Two-electron density-matrix bounds for the butadiynyl radical (HCCCC), (9e, 9o)

The model geometry is planar Cs, with these bond lengths in Å: C1–C2 1.23; C2–C3 1.34; C3–C4 1.28; C1–H 1.07. Angles: C2–C1–H 180°, C1–C2–C3 180°, C4–C3–C2 168°. H is the Coulomb Hamiltonian of 9 electrons in the 9 natural orbitals of a ²A′ CASSCF/cc-pVDZ solution, with 8 inner orbitals (8 a′) kept full. This finite model is defined by its integrals in double precision, and its lower bounds say nothing about the continuum.

Orbitals (Cs labels; main atomic weights):
1 (a″): π(C1–C2, C2–C3); C2 2p 44%, C1 2p 29%
2 (a′): in-plane π(C1–C2, C2–C3); C2 2p 45%, C1 2p 30%
3 (a″): π(C3–C4); C4 2p 43%, C3 2p 30%
4 (a′): in-plane π(C3–C4); C4 2p 41%, C3 2p 27%, C1 2p 18%
5 (a′): on C4; C4 2p 58%, C4 2s 35%
6 (a″): π*(C3–C4); C4 2p 44%, C3 2p 26%, C1 2p 23%
7 (a′): in-plane π*(C3–C4); C4 2p 41%, C3 2p 25%, C1 2p 24%
8 (a″): π*(C1–C2, C2–C3); C2 2p 42%, C1 2p 27%, C3 2p 23%
9 (a′): in-plane π*(C1–C2, C2–C3); C2 2p 41%, C1 2p 27%, C3 2p 22%

The determinant Φ with occupations |222210000⟩ and unpaired spins up lies at −151.7998 hartree. E is H's lowest doublet eigenvalue, in millihartree (mEh) from there, and −E will be called the correlation energy. How closely does each positivity condition bound E, and what does it forbid?

Energy bounds are rounded outwards (lower ones down, upper ones up). The gaps and percentages that follow come from the printed numbers, and are rounded down where marked ≥.

⟨H⟩ is linear in the one- and two-electron density matrices (the moments), so its minimum under conditions that every state obeys is a lower bound, here certified in interval arithmetic. The minimizing moments are called the optimum. With annihilators a, occupations n = a†a and their total N, ⟨B†B⟩ ≥ 0 for any linear combination B of monomials aa (D), a†a† (Q) or a†a (G). For aaa (T1) or a†aa (T2), the three-electron terms cancel in ⟨B†B + BB†⟩ ≥ 0. With S_z = S = 1/2, the sum rules are ⟨X(N↑ − 5)⟩ = ⟨X(N↓ − 4)⟩ = ⟨XS₊⟩ = 0 for X = 1 or a†a. They fix 10 ↑↑, 20 ↑↓ and 6 ↓↓ electron pairs, and 6, 20 and 10 hole pairs. The 2,423 distinct moments fill blocks of these sizes.
operators | A′ | A″
D, Q, ΔS_z = 0 | 41 | 40
D, Q, ΔS_z = ±1 | 16 | 20
G, ΔS_z = 0 | 82 | 80
G, ΔS_z = ±1 | 41 | 40
T1, ΔS_z = ±1/2 | 160 | 164
T1, ΔS_z = ±3/2 | 40 | 44
T2, ΔS_z = ±1/2 | 525 | 528
T2, ΔS_z = ±3/2 | 160 | 164

H couples Φ by V = 101 mEh to a function with occupations |222010200⟩ that lies Δ = 575 above it, so those two alone reach about Δ/2 − √(V² + Δ²/4) = −17. Full CI (4,420 ²A′ functions) gives a state Ψ with the leading weights |222210000⟩ 0.816, |222010200⟩ 0.019, |221111100⟩ 0.019, |220212000⟩ 0.018, |221211000⟩ 0.015, |121211010⟩ 0.011 and occupations 1.944, 1.941, 1.878, 1.869, 1.015, 0.130, 0.123, 0.051, 0.050. Another doublet lies only about 30 mEh higher, so an optimum may resemble a mixture of states more than Ψ. Ψ proves E ≤ −168.22 and is numerically exact, so a lower bound's gap to that is its own slack. Among cheaper upper bounds, CISD (233 functions) gives −148.6, CISDT (1,073 functions) gives −152.1 and CISDTQ (2,583 functions) gives −167.16, with excitations counted by orbital occupations.

In the ladder, Pauli caps each spin orbital at one electron. An eigenvalue is the least value of a condition's mean square over B with coefficients of norm 1, and the last column has those below −10⁻⁵ of the next two conditions, at each optimum.
conditions | E ≥ | gap | gap over −E | seconds | eigenvalues
D | −4844 | 4675.78 | 2780% | 5.1 | Q −3.5, G −16
D+Pauli | −4426 | 4257.78 | 2531% | 3.9 | Q −1.0, G −6.3
DQ | −2404 | 2235.78 | 1329% | 4.9 | G −2.8, T1 −0.50
DG | −205.6 | 37.38 | 22% | 4.7 | Q −0.065, T1 −0.072
DQG | −197.1 | 28.88 | 17% | 5.1 | T1 −0.026, T2 −0.033
DQG+T1 | −182.63 | 14.41 | 8.6% | 9.7 | T2 −0.011
DQG+T2 | −171.08 | 2.86 | 1.7% | 78 | T1 −0.00043
DQG+T1+T2 | −171.07 | 2.85 | 1.7% | 78 | –

D alone lets orbital 1 [π(C1–C2, C2–C3)] hold 3.62 electrons, and Pauli closes 8.9% of the D gap.

The D+Pauli optimum violates Q, for example on orbitals 1 [π(C1–C2, C2–C3)] and 3 [π(C3–C4)]. For B = a†₁↓a†₃↑, B†B = (1−n₁↓)(1−n₃↑) = 1 − n₁↓ − n₃↑ + n₁↓n₃↑ has the mean 0.007 in Ψ, but −0.717 in that optimum. In all, Q closes 47% of the D+Pauli gap. Imposing this inequality alone gains next to nothing. All of Q on these 2 orbitals gives E ≥ −4156, or 13% of the gain from Q.

The DQ optimum violates G, for example on orbitals 2 [in-plane π(C1–C2, C2–C3)], 3 [π(C3–C4)], 6 [π*(C3–C4)] and 9 [in-plane π*(C1–C2, C2–C3)]. Take B₁ = a†₂↑a₃↓ and B₂ = a†₉↑a₆↓.
rounded mean of | Ψ | DQ
B₁†B₁ = (1−n₂↑)n₃↓ = n₃↓ − n₂↑n₃↓ | 0.024 | 0.261
B₂†B₂ = n₆↓(1−n₉↑) = n₆↓ − n₆↓n₉↑ | 0.050 | 0.195
B₁†B₂ = a†₃↓a₂↑a†₉↑a₆↓ = a†₃↓a†₉↑a₆↓a₂↑ | 0.001 | 0.864
In the last column the cross term's size exceeds the Cauchy–Schwarz limit √(0.261×0.195) = 0.226. For B = B₁ − B₂, ⟨B†B⟩ = 0.261 + 0.195 − 2×0.864 = −1.272, against 0.072 in Ψ. In all, G closes 99% of the DQ gap. Imposing this 2×2 block alone gains next to nothing. All of G on these 4 orbitals gives E ≥ −2400, or 0.2% of the gain from G.

The DG optimum violates Q, for example on orbital 5 [on C4]. For B = a†₅↑a†₅↓, B†B = (1−n₅↑)(1−n₅↓) = 1 − n₅↑ − n₅↓ + n₅↑n₅↓ has the mean 0.003 in Ψ, but −0.029 in that optimum. In all, Q closes 23% of the DG gap. Imposing this inequality alone gives E ≥ −204.7, or 11% of the gain from Q.

The DQG optimum violates T1, for example on orbitals 4 [in-plane π(C3–C4)], 5 [on C4] and 7 [in-plane π*(C3–C4)]. For B = a₇↓a₅↓a₄↓ (braces are anticommutators), {B†, B} = n₄↓n₅↓n₇↓ + (1−n₄↓)(1−n₅↓)(1−n₇↓) = 1 − n₄↓ − n₅↓ − n₇↓ + n₄↓n₅↓ + n₄↓n₇↓ + n₅↓n₇↓ has the mean 0.014 in Ψ, but −0.008 in that optimum. In all, T1 closes 50% of the DQG gap. Imposing this inequality alone gains next to nothing. All of T1 on these 3 orbitals gives E ≥ −196.9, or 1.4% of the gain from T1.

The DQG optimum violates T2, for example on orbitals 1 [π(C1–C2, C2–C3)], 5 [on C4] and 8 [π*(C1–C2, C2–C3)]. For B = a†₅↓a₈↓a₁↓, {B†, B} = n₁↓(1−n₅↓)n₈↓ + (1−n₁↓)n₅↓(1−n₈↓) = n₅↓ − n₁↓n₅↓ + n₁↓n₈↓ − n₅↓n₈↓ has the mean 0.014 in Ψ, but −0.006 in that optimum. In all, T2 closes 90% of the DQG gap. Imposing this inequality alone gains next to nothing. All of T2 on these 3 orbitals gains next to nothing.

T2 closes 80% of the DQG+T1 gap. Its eigenvalue −0.011 at that optimum belongs to B = 0.47 a†₃↓a₆↓a₁↓ + 0.29 a†₈↑a₆↓a₆↑ + 0.27 a†₃↑a₆↓a₁↑ + 0.19 a†₄↑a₆↓a₂↑ + 0.18 a†₄↓a₆↓a₂↓ + …

The optima's moments, here and above, are uncertified. In this selection, n with no arrow counts both spins, and S is an orbital's spin.
rounded mean of | Ψ | DQG+T1+T2 | DQG+T1 | DQG | DQ
n₁ | 1.944 | 1.940 | 1.934 | 1.926 | 1.064
n₂ | 1.941 | 1.937 | 1.931 | 1.923 | 1.060
n₃ | 1.878 | 1.871 | 1.821 | 1.743 | 1.109
n₄ | 1.869 | 1.862 | 1.824 | 1.780 | 1.102
n₅ | 1.015 | 1.021 | 1.088 | 1.188 | 1.009
n₆ | 0.130 | 0.136 | 0.149 | 0.160 | 0.923
n₇ | 0.123 | 0.128 | 0.142 | 0.159 | 0.921
n₈ | 0.051 | 0.053 | 0.056 | 0.061 | 0.904
n₉ | 0.050 | 0.052 | 0.055 | 0.061 | 0.907
a†₇↑a†₇↓a₄↓a₄↑ | −0.142 | −0.143 | −0.144 | −0.154 | −0.108
a†₆↑a†₆↓a₃↓a₃↑ | −0.140 | −0.142 | −0.141 | −0.148 | −0.035
a†₉↑a†₉↓a₂↓a₂↑ | −0.069 | −0.070 | −0.080 | −0.105 | −0.025
S₃·S₄ | −0.014 | −0.015 | −0.015 | −0.023 | 0.133
S₂·S₇ | −0.012 | −0.012 | −0.013 | −0.010 | −0.087

So −171.07 ≤ E ≤ −168.22. CISD provably holds at least 148.6/197.1 ≥ 75.3% of the correlation energy by DQG, and 148.6/171.07 ≥ 86.8% by DQG+T1+T2.